A ladder of bounds on the lowest ¹Ag, ³Bu and ¹Bu levels of Li₂H₂⁶⁺ (trans chain, R = 1.25 bohr)

Two electrons move in the continuum around fixed nuclei: Li(1), H(1), H(2) and Li(2) form a chain with bonds R, bond angles of 120° and a dihedral angle of 180°, where R = 1.25. In atomic units Ĥ = h₁ + h₂ + 1/r₁₂, with h = −∇²/2 − 3/r_Li(1) − 1/r_H(1) − 1/r_H(2) − 3/r_Li(2). Energies omit the nuclear repulsion, 1/1.25 + 2·3/1.25 + 2·3/2.165 + 9/3.307 ≈ 11.093. The point group is C2h, with Li(1) at (1.25, 1.08, 0), H(1) at (0.63, 0, 0), H(2) at (−0.63, 0, 0) and Li(2) at (−1.25, −1.08, 0). In each of the sectors ¹Ag (totally symmetric), ³Bu (transforming like x) and ¹Bu, the levels are E₀ ≤ E₁ ≤ …, with each multiplet counted once. Enclose E₀.

Bounds are rounded outwards (lower ones and ρ down, upper ones up). Percentage gaps come from the printed numbers.

The simplest bound unites the centres. With the hydrogen-like g_A = −∇²/2 − 8/r_A, h = (3/8)g_Li(1) + (1/8)g_H(1) + (1/8)g_H(2) + (3/8)g_Li(2), so dropping the repulsion and filling each g's shells gives at least −64 for singlets (1s²) and −40 for triplets (1s 2s). The states of h below −1.6 are counted by the eigenvalues above 1 of its Birman–Schwinger kernel. Expanding that in 2024 Sturmians, with a bound on the rest, shows that eigenvalue number 25 is at most 0.982, so there are only 24: 9×ag + 8×bu + 4×au + 3×bg. Gaussian orbitals |i⟩ approximate those, and 4×bu + 2×au + 3×ag + bg more allow for correlation. Bounds on their residuals prove h ≥ Σ eᵢ|i⟩⟨i| − 1.6(1 − P), where P projects on all 34. These are the main ones used below, with their radius about the centre of charge, their mean inverse distance from each kind of centre (which shows where they sit) and their e:

orbital | √⟨r²⟩ | ⟨1/r_Li(1)⟩ | ⟨1/r_H(1)⟩ | e
1ag | 1.68 | 1.61 | 0.68 | −6.726
1bu | 1.69 | 1.64 | 0.66 | −6.702
2ag | 1.11 | 0.72 | 1.22 | −4.608
2bu | 1.50 | 0.64 | 1.00 | −3.599
3bu | 1.7 | 0.70 | 0.76 | −3.159

¹Ag has 12·13/2 (ag⊗ag) + 12·13/2 (bu⊗bu) + 6·7/2 (au⊗au) + 4·5/2 (bg⊗bg) = 187 configurations. ³Bu has 12·12 (ag⊗bu) + 6·4 (au⊗bg) = 168 configurations. ¹Bu has 12·12 (ag⊗bu) + 6·4 (au⊗bg) = 168 configurations. Without repulsion a configuration has its bare energy, the sum of its e. A state with an electron outside P is only known to lie above −6.726 − 1.6 = −8.326, a ceiling on every bound from these orbitals. Bazley's projection restores part of the repulsion: by Cauchy–Schwarz, 1/r₁₂ is at least the operator that is (Q r₁₂ Q)⁻¹ on a set Q of configurations and 0 elsewhere, so that replacement lowers every level.

Alone in Q, a configuration is lifted by 1/⟨r₁₂⟩, which is less than its true ⟨1/r₁₂⟩, while the others stay at their bare energies. The lowest few are:

sector | configuration | bare | ⟨r₁₂⟩ | bare + 1/⟨r₁₂⟩ | ⟨1/r₁₂⟩
¹Ag | (1ag)² | −6.726 − 6.726 = −13.452 | 1.981 | −12.95 | 1.06
¹Ag | (1bu)² | −6.702 − 6.702 = −13.404 | 1.993 | −12.90 | 1.09
¹Ag | 1ag 2ag | −6.726 − 4.608 = −11.334 | 1.829 | −10.79 | 0.749
¹Ag | 1bu 2bu | −6.702 − 3.599 = −10.301 | 2.063 | −9.82 | 0.666
³Bu | 1ag 1bu | −6.726 − 6.702 = −13.428 | 3.224 | −13.12 | 0.319
³Bu | 1bu 2ag | −6.702 − 4.608 = −11.310 | 1.940 | −10.79 | 0.605
³Bu | 1ag 2bu | −6.726 − 3.599 = −10.325 | 2.109 | −9.85 | 0.581
³Bu | 1ag 3bu | −6.726 − 3.159 = −9.885 | 2.161 | −9.42 | 0.600
¹Bu | 1ag 1bu | −6.726 − 6.702 = −13.428 | 0.7513 | −12.10 | 1.83
¹Bu | 1bu 2ag | −6.702 − 4.608 = −11.310 | 1.829 | −10.76 | 0.727
¹Bu | 1ag 2bu | −6.726 − 3.599 = −10.325 | 2.030 | −9.83 | 0.675
¹Bu | 1ag 3bu | −6.726 − 3.159 = −9.885 | 2.087 | −9.41 | 0.718

With Q made of all configurations of the lowest orbitals (52 s in all), each sector's first two levels are bounded as follows:

orbitals | size of Q in ¹Ag | E₀ ≥ | E₁ ≥ | size of Q in ³Bu | E₀ ≥ | E₁ ≥ | size of Q in ¹Bu | E₀ ≥ | E₁ ≥
1 | 1 | −13.404 | −12.948 | 0 | −13.428 | −11.310 | 0 | −13.428 | −11.310
2 | 2 | −13.119 | −12.097 | 1 | −13.118 | −11.310 | 1 | −12.098 | −11.310
3 | 4 | −13.115 | −12.076 | 2 | −13.115 | −10.786 | 2 | −12.079 | −10.737
4 | 6 | −13.115 | −12.070 | 4 | −13.114 | −10.777 | 4 | −12.073 | −10.724
6 | 10 | −13.114 | −12.061 | 6 | −13.113 | −10.758 | 6 | −12.064 | −10.698
9 | 18 | −13.113 | −12.051 | 13 | −13.112 | −10.756 | 13 | −12.053 | −10.697
13 | 38 | −13.113 | −12.027 | 31 | −13.112 | −10.752 | 31 | −12.029 | −10.691
24 | 97 | −13.112 | −12.016 | 84 | −13.112 | −10.749 | 84 | −12.018 | −10.686
29 | 135 | −13.112 | −11.987 | 120 | −13.111 | −10.745 | 120 | −11.991 | −10.681
34 | 187 | −13.111 | −11.912 | 168 | −13.111 | −10.741 | 168 | −11.914 | −10.666

For a normalized ψ of K symmetrized correlated Gaussians, λ = ⟨Ĥ⟩ is an upper bound and r = (Ĥ − λ)ψ is the residual. If λ < ρ ≤ E₁, then (Ĥ − E₀)(Ĥ − ρ) ≥ 0, which gives Temple's E₀ ≥ λ − ‖r‖²/(ρ − λ). Even with half its kinetic energy, h is certified to stay above −14. So with T the electrons' kinetic energy and any s > 0, Ĥ + c ≥ (T + s)/2 for c = 28 + s/2. Dividing the product by Ĥ + c discounts the residual's short wavelengths, and gives the weighted bound E₀ ≥ λ − μ(ρ + c)/(ρ − λ) for a certified μ ≥ 2⟨r|(T + s)⁻¹|r⟩. Both norms are rounded up far enough to cover the rounding of λ.

¹Ag has ρ = −11.912, s = 5 and c = 30.5:

K | λ | ‖r‖² | μ | Temple's bound | weighted bound | seconds
4 | −13.045 | 29.0 | 0.121 | −38.7 | −15.031 | 0.08
8 | −13.096 | 14.0 | 0.0178 | −25.0 | −13.376 | 0.2
16 | −13.1041 | 6.05 | 0.00336 | −18.18 | −13.1565 | 0.4
32 | −13.10550 | 2.94 | 0.000483 | −15.57 | −13.11303 | 1
64 | −13.105681 | 1.25 | 6.01×10⁻⁵ | −14.16 | −13.106617 | 3.1
128 | −13.1057023 | 0.548 | 5.68×10⁻⁶ | −13.565 | −13.1057908 | 13
256 | −13.1057040 | 0.324 | 1.06×10⁻⁶ | −13.378 | −13.1057206 | 52

In the last row ρ − λ = 1.1937040, so the weighted bound subtracts 1.06×10⁻⁶·18.588/1.1937040 ≤ 0.0000166.

³Bu has ρ = −10.741, s = 5 and c = 30.5:

K | λ | ‖r‖² | μ | Temple's bound | weighted bound | seconds
2 | −12.891 | 43.2 | 0.440 | −33.0 | −16.935 | 0.03
4 | −13.045 | 29.0 | 0.121 | −25.7 | −14.083 | 0.08
8 | −13.096 | 14.0 | 0.0175 | −19.05 | −13.243 | 0.2
16 | −13.1039 | 6.09 | 0.00297 | −15.69 | −13.1288 | 0.4
32 | −13.10504 | 2.80 | 0.000410 | −14.29 | −13.10847 | 1
64 | −13.105195 | 1.14 | 3.97×10⁻⁵ | −13.588 | −13.105527 | 3.5
128 | −13.1052086 | 0.513 | 4.79×10⁻⁶ | −13.323 | −13.1052487 | 12

In the last row ρ − λ = 2.3642086, so the weighted bound subtracts 4.79×10⁻⁶·19.759/2.3642086 ≤ 0.0000401.

¹Bu has ρ = −10.666, s = 5 and c = 30.5:

K | λ | ‖r‖² | μ | Temple's bound | weighted bound | seconds
4 | −11.679 | 23.3 | 0.148 | −34.7 | −14.577 | 0.1
8 | −11.742 | 14.1 | 0.0501 | −24.9 | −12.666 | 0.2
16 | −11.766 | 10.5 | 0.0140 | −21.32 | −12.019 | 0.5
32 | −11.7718 | 3.79 | 0.00202 | −15.20 | −11.8081 | 1.3
64 | −11.77261 | 1.93 | 0.000302 | −13.52 | −11.77803 | 3.9
128 | −11.772719 | 0.647 | 2.90×10⁻⁵ | −12.358 | −11.773239 | 13
256 | −11.7727287 | 0.327 | 4.12×10⁻⁶ | −12.069 | −11.7728026 | 50

In the last row ρ − λ = 1.1067287, so the weighted bound subtracts 4.12×10⁻⁶·19.834/1.1067287 ≤ 0.0000739.

Here are the lower bounds together. In brackets is each one's gap to the best upper bound, relative to the ionization energy (the ion's ground energy, from a separate trial function, less this level's upper bound: −6.723 + 13.105 = 6.382 for ¹Ag, −6.723 + 13.105 = 6.382 for ³Bu, −6.723 + 11.772 = 5.049 for ¹Bu).

method | ¹Ag | ³Bu | ¹Bu
united centres | −64 (797%) | −40 (421%) | −64 (1034%)
bare | −13.452 (5.4%) | −13.428 (5.1%) | −13.428 (33%)
Bazley, one configuration | −13.404 (4.7%) | −13.118 (0.20%) | −12.098 (6.4%)
Bazley, 34 orbitals | −13.111 (0.083%) | −13.111 (0.091%) | −11.914 (2.8%)
Temple | −13.378 (4.3%) | −13.323 (3.4%) | −12.069 (5.9%)
weighted | −13.1057206 (0.00026%) | −13.1052487 (0.00063%) | −11.7728026 (0.0015%)
E₀ ∈ | [−13.1057206, −13.1057040] | [−13.1052487, −13.1052086] | [−11.7728026, −11.7727287]

³Bu − ¹Ag is in [0.0004553, 0.0005120], and the first row whose bound on ³Bu proves that order is "weighted". ¹Bu − ¹Ag is in [1.3329014, 1.3329919], and the first row whose bound on ¹Bu proves that order is "Bazley, one configuration". Adding at least 11.092 for the centres puts ¹Ag above −2.014, at least 6.986 above separated ground-state Li²⁺ + Li²⁺ + H⁺ + H⁺ (−9/2 − 9/2 = −9). Adding at least 11.092 for the centres puts ³Bu above −2.014, at least 6.986 above separated ground-state Li²⁺ + Li²⁺ + H⁺ + H⁺. The lowest triplet is ³Bu, as the same methods give ³Ag ≥ −10.769, ³Au ≥ −9.610 and ³Bg ≥ −9.588. The last trial functions have these means, which are not bounds (Σ runs over the electrons, and equivalent centres are averaged):

state | kinetic energy | r₁₂ | 1/r₁₂ | Σ1/r_Li(1) | Σ1/r_H(1)
¹Ag | 8.802 | 3.24 | 0.317 | 3.260 | 1.333
³Bu | 8.809 | 3.24 | 0.317 | 3.261 | 1.332
¹Bu | 6.913 | 0.944 | 1.460 | 2.883 | 1.425